A one-dimensional cluster A₂B₂ with contact forces

The real line holds two bosons A of mass 5 and two bosons B of mass 1. H = Σpᵢ²/2mᵢ + Σgᵢⱼδ(xᵢ − xⱼ) over six pairs (ħ = 1), where g(AA) = −4, g(AB) = −1 and g(BB) = −2. Is A₂B₂ stable, and where is the bottom E of its spectrum?

Decimal bounds, including those on the margin of stability, are rounded outwards (lower ones down, upper ones up). Percentages come from the printed bounds.

A pair of reduced mass μ has the cusp exp(−κ|x|), with κ = −μg: κ(AA) = 4 × 5/2 = 10, κ(AB) = 1 × 5/6 = 5/6 and κ(BB) = 2 × 1/2 = 1. So A₂ is bound at −½ × 10 × 4 = −20, AB is bound at −½ × 5/6 × 1 = −5/12 and B₂ is bound at −½ × 1 × 2 = −1.

Hall–Post: the internal kinetic energy is the sum of the pairs' relative ones with weights (mᵢ + mⱼ)/12, and each weight divides that pair's energy. That gives E ≥ −20/(5/6) − 4 × (5/12)/(1/2) − 1/(1/6) = −100/3 ≥ −33.3334.

Barta: E is at least the least Hψ/ψ of any positive ψ. The product ψ of the six cusps cancels every δ, and decays in each gap at the rate a = Σκ of the pairs spanning it. With vᵢ = −∂ᵢ ln ψ/mᵢ, the four orderings up to reflection have
ordering | a | v | Hψ/ψ = −Σ½mv² | probability
AABB | 35/3, 10/3, 8/3 | −7/3, 5/3, 2/3, 8/3 | −245/18 − 125/18 − 2/9 − 32/9 = −73/3 | 0.5351
ABAB | 35/3, 38/3, 8/3 | −7/3, −1, 2, 8/3 | −245/18 − 1/2 − 10 − 32/9 = −83/3 | 0.1408
ABBA | 35/3, 38/3, 35/3 | −7/3, −1, 1, 7/3 | −245/18 − 1/2 − 1/2 − 245/18 = −254/9 | 0.0161
BAAB | 8/3, 38/3, 8/3 | −8/3, −2, 2, 8/3 | −32/9 − 10 − 10 − 32/9 = −244/9 | 0.3080
The least value, in ABBA, proves E ≥ −254/9 ≥ −28.2223. The probabilities go as 1/Πa, halved for ABBA and BAAB with no separate mirror image, and averaging with their unrounded values gives E ≤ −102292/3977 ≤ −25.7208.

The v need not be a gradient. Squaring ∂ᵢ + mᵢvᵢ proves E ≥ −max Σ½mv² whenever the separation speeds of two neighbours, before and after their exchange, add up to at least −2g: 8 for AA, 2 for AB and 4 for BB. The optimum rounds to this, with v reversed and negated in mirror images.
ordering | v | Σ½mv²
AABB | −2.4, 1.6, 1.01, 3.01 | 25.8401
ABAB | −2.29, −0.7, 1.89, 2.66 | 25.8233
ABBA | −2.23, −1, 1, 2.23 | 25.8645
BAAB | −2.41, −2, 2, 2.41 | 25.8081
In AABB, for instance, AA has 2 × 4 = 8, AB has −0.59 + 2.59 = 2 with ABAB and BB has 2 × 2 = 4. Hence E ≥ −25.8645.

For an upper bound, let the rate in a gap depend freely on the two groups that it separates: a = 11.8 for A–AB₂, 2.7 for B–A₂B, 3.7 for A₂–B₂ and 12.6 for AB–AB.
ordering | probability | v | Σ½mv² | contacts Σga
AABB | 0.5079 | −2.36, 1.62, 1, 2.7 | 24.63 | −47.2 − 3.7 − 5.4 = −56.3
ABAB | 0.1491 | −2.36, −0.8, 1.98, 2.7 | 27.69 | −11.8 − 12.6 − 2.7 = −27.1
ABBA | 0.0171 | −2.36, −0.8, 0.8, 2.36 | 28.49 | −11.8 − 25.2 − 11.8 = −48.8
BAAB | 0.3259 | −2.7, −1.98, 1.98, 2.7 | 26.89 | −2.7 − 50.4 − 2.7 = −55.8
The unrounded entries give E ≤ −25.7647, and sums of 3, 8 and 24 such functions, with identical particles told apart and then symmetrized, give −25.7762, −25.7891 and −25.7938 (1.3 s).

Against E ≤ −25.7938, relative gaps are 29% for Hall–Post, 9.4% for Barta and 0.13% for the unrounded v, whose bound is −25.8264 (10 ms). Uncertified, the optimum's multipliers (and the trial state) give probability 0.464 (0.487) to AABB, 0.364 (0.345) to BAAB and 0.154 (0.150) to ABAB, the trial state's three likeliest orderings, while ⟨δ⟩ is 10.09 (10.09) for AA, 2.01 (2.01) for AB and 1.62 (1.59) for BB.

The same bound on the fragments gives thresholds of at least −21.6723 for B + A₂B, −21 for A₂ + B₂, at least −2.4624 for A + AB₂ and −5/6 for AB + AB. So A₂B₂ is stable, by at least 4.1215, or about 16% of |E|.